Delsarte–Yudin and Cohn–Woo three-point bounds for 67 particles on the sphere S⁷ with the long-range repulsion −√r

N = 67 classical particles lie on the unit sphere in ℝ⁸, and r is the chord between two. The energy E sums −√r over all 2211 pairs, and E₀ is its minimum.

Bounds are rounded outwards (lower ones down, upper ones up). The percentages that pairs and triples leave or close come from the printed bounds, and shares of the slack are rounded so that they add up.

With t = x·y = 1 − r²/2, a pair has f(t) = −(2 − 2t)^(1/4). The zonal polynomials of S⁷ are P₁ = t, P₂ = (8t² − 1)/7, P₃ = (10t³ − 3t)/7, P₄ = (40t⁴ − 20t² + 1)/21, P₅ = (56t⁵ − 40t³ + 5t)/21, … By the addition theorem, each structure factor S_k = 1 + (2/67) Σ_pairs P_k(t) is a sum of squares. For h = Σ c_k P_k,
E = 2244.5 c₀ − 33.5 h(1) + Σ_pairs (f − h) + 33.5 Σ_(k≥1) c_k S_k,
so E₀ ≥ 2244.5 c₀ − 33.5 h(1) if h ≤ f and c₁, c₂, … ≥ 0.

Where should h touch f? The uniform moments are ⟨t^j⟩ = 0, 1/8, 0, 3/80, 0, … If S₁ to S_m vanished, a particle's 66 partners would have Σ t^j = 67⟨t^j⟩ − 1 = −1, 59/8, −1, 121/80, −1, … up to j = m. Rule m, the Gauss or Radau quadrature for these sums, puts w partners at each root t of a polynomial. As f's derivatives are nonnegative, its Hermite interpolant there is an h ≤ f. Each has c_k ≥ 0, and proves E₀ ≥ 33.5 Σ w f. The last column is the rule's own 1 + Σ w P_(m+1)(t), which no real configuration can make negative. All entries are calculated from the unrounded t and w.
m | polynomial | t (w) | f(t) | lower bound | S_(m+1)
1 | 66t + 1 | −0.015 (66) | −1.194 | −2639.3 | −8.4
2 | (t + 1)(520t − 51) | −1 (6.81), 0.098 (59.19) | −1.414, −1.159 | −2620.56 | −8.2
3 | 464t² + 56t − 51 | −0.397 (28.57), 0.277 (37.43) | −1.293, −1.097 | −2612.691 | −1.1
4 | (t + 1)(510t² + 10t − 51) | −1 (0.86), −0.326 (31.79), 0.307 (33.36) | −1.414, −1.276, −1.085 | −2612.179 | 0.31
At m = 5, 230t³ + 280t² − 13t − 28 has a root outside (−1, 1). Rule 4 has S₆ = 3.4, S₇ = 0.023, S₈ = 1.0, S₉ = 0.20, S₁₀ = 2.2, and nothing negative up to k = 18, so by duality those degrees add nothing.

For an explicit h of degree 4, round the nodes to −1, −0.3, −0.3, 0.3, 0.3 (doubled where h is tangent). Calculated unrounded and shown to 6 decimals, f's divided differences are
order 0: −1.414214, −1.269823, −1.269823, −1.087757, −1.087757
order 1: 0.206272, 0.244197, 0.303444, 0.388485
order 2: 0.054179, 0.098745, 0.141735
order 3: 0.034281, 0.071651
order 4: 0.028746
h = −1.414214 + 0.206272(t + 1) + 0.054179(t + 1)(t + 0.3) + 0.034281(t + 1)(t + 0.3)² + 0.028746(t + 1)(t + 0.3)²(t − 0.3)
= −1.189379 + 0.296995t + 0.115066t² + 0.071651t³ + 0.028746t⁴
= −1.173918 + 0.31849 P₁ + 0.113259 P₂ + 0.050156 P₃ + 0.015092 P₄.
Here f − h = (t + 1)(t + 0.3)²(t − 0.3)² f⁽⁵⁾(ξ)/120 ≥ 0, h(1) = −0.676921 and E₀ ≥ −2612.19.

Could real particles follow rule 4? Call its shells A, B, C. The polynomials ℓ_a = Σ ℓ_ak P_k that are 1 on shell a and 0 on the others are 0.0284 + 0.0223 P₁ + 0.9939 P₂, 0.4259 − 1.6264 P₁ − 2.0522 P₂, 0.5457 + 1.6041 P₁ + 1.0584 P₂. Sums of their products would be uniform averages, so a pair in shell c, at t, would carry 67 Σ ℓ_ak ℓ_bk P_k(t)/n_k − ℓ_a(1)δ_bc − ℓ_b(1)δ_ac triangles with the other sides a and b, where n_k = 1, 8, 35 counts harmonics. The table uses the unrounded t and ℓ, and takes each triangle on one of its sides.
ab on c | Gram determinant | count
AA on A | −4 | −0.148
AB on A | −1.759 | 0.462
AC on A | −0.481 | −0.456
BB on A | −0.426 | −1.939
BC on A | −0.0004 | 33.263
CC on A | −0.376 | 0.549
BB on B | 0.611 | 11.26
BC on B | 0.758 | 19.579
CC on B | 0.644 | 12.879
CC on C | 0.776 | 20.069
The count is negative for AA on A, AC on A and BB on A. The count is positive, although a negative determinant forbids the triangle, for AB on A, BC on A and CC on A.

For three distinct particles x, y, z let u = x·y, v = x·z, p = y·z − uv and q = (1 − u²)(1 − v²). The zonal polynomials of the azimuths about x become Q₀ = 1, Q₁ = p, Q₂ = (7p² − q)/6, Q₃ = (3p³ − pq)/2, Q₄ = (33p⁴ − 18p²q + q²)/16, Q₅ = (143p⁵ − 110p³q + 15pq²)/48, … Averaged over triples, M_k[i, j] = 65⟨u^i v^j Q_k⟩ + ⟨u^(i+j) (1 − u²)^k⟩ is positive semidefinite, by the same addition theorem, and the Gram determinant requires q ≥ p². A semidefinite program adds this up to total degree D, and interval arithmetic verifies its bound.
D | moments | nearest shells t (w) with w > 0.06, uncertified | lower bound | seconds
8 | 40 | −1 (0.7), −0.94 (0.3), −0.32 (31.8), 0.31 (33.3) | −2612.166 | 0.6
10 | 66 | −1 (0.7), −0.86 (0.3), −0.33 (30.2), −0.19 (1.8), 0.31 (33) | −2612.153 | 2.1
12 | 101 | …, −0.73 (0.2), −0.54 (1.2), −0.31 (30.7), 0.16 (0.9), 0.31 (32.2) | −2612.145 | 4.9
14 | 146 | …, −0.59 (0.9), −0.32 (30.6), −0.12 (0.5), 0.18 (1.5), 0.31 (31.6) | −2612.140 | 4.9
16 | 203 | −1 (0.8), −0.6 (1), −0.31 (31.1), 0.31 (33.1) | −2612.139 | 13
At D = 16 the partners aren't all resolved into sharp shells. Each t is a group's mean, and the rms spread about the means is 0.02.

The best of 657 numerical descents has, numerically, 13 kinds of site, with t from −0.999 to 0.453. Its verified energy gives −2612.139 ≤ E₀ ≤ −2612.023. Random positions average −2593.29, so the correlation energy (the amount that the upper bound saves) is 18.73. Pairs alone leave 0.83% of the correlation energy. Triples close 8.3% of that at D = 8, 16.7% at D = 10, 21.8% at D = 12, 25.0% at D = 14 and 25.6% at D = 16, leaving 0.62%.

At D = 10 the gain over pairs (uncertified) falls to 90% without M₀, 15% without M₁, 34% without M₂ and 26% without M₃. It stays above 95% without any one of q ≥ p², M₄ and M₅. At D = 16, S₁ to S₆ are 0, 0.00012, 0, 0.037, 0.35, 3.2 in the relaxed optimum (where 0 means under 10⁻⁴) and 3.4×10⁻⁹, 0.0020, 0.0042, 0.064, 0.63, 2.7 in the trial. On the trial, the certificate's slack comes from M₃ (33%), penalized triangles (27%), M₂ (23%), M₄ (10%) and smaller terms (7%). No pair's slack can exceed the gap, so interval bounds on it show that a ground state has every r ≥ 0.1.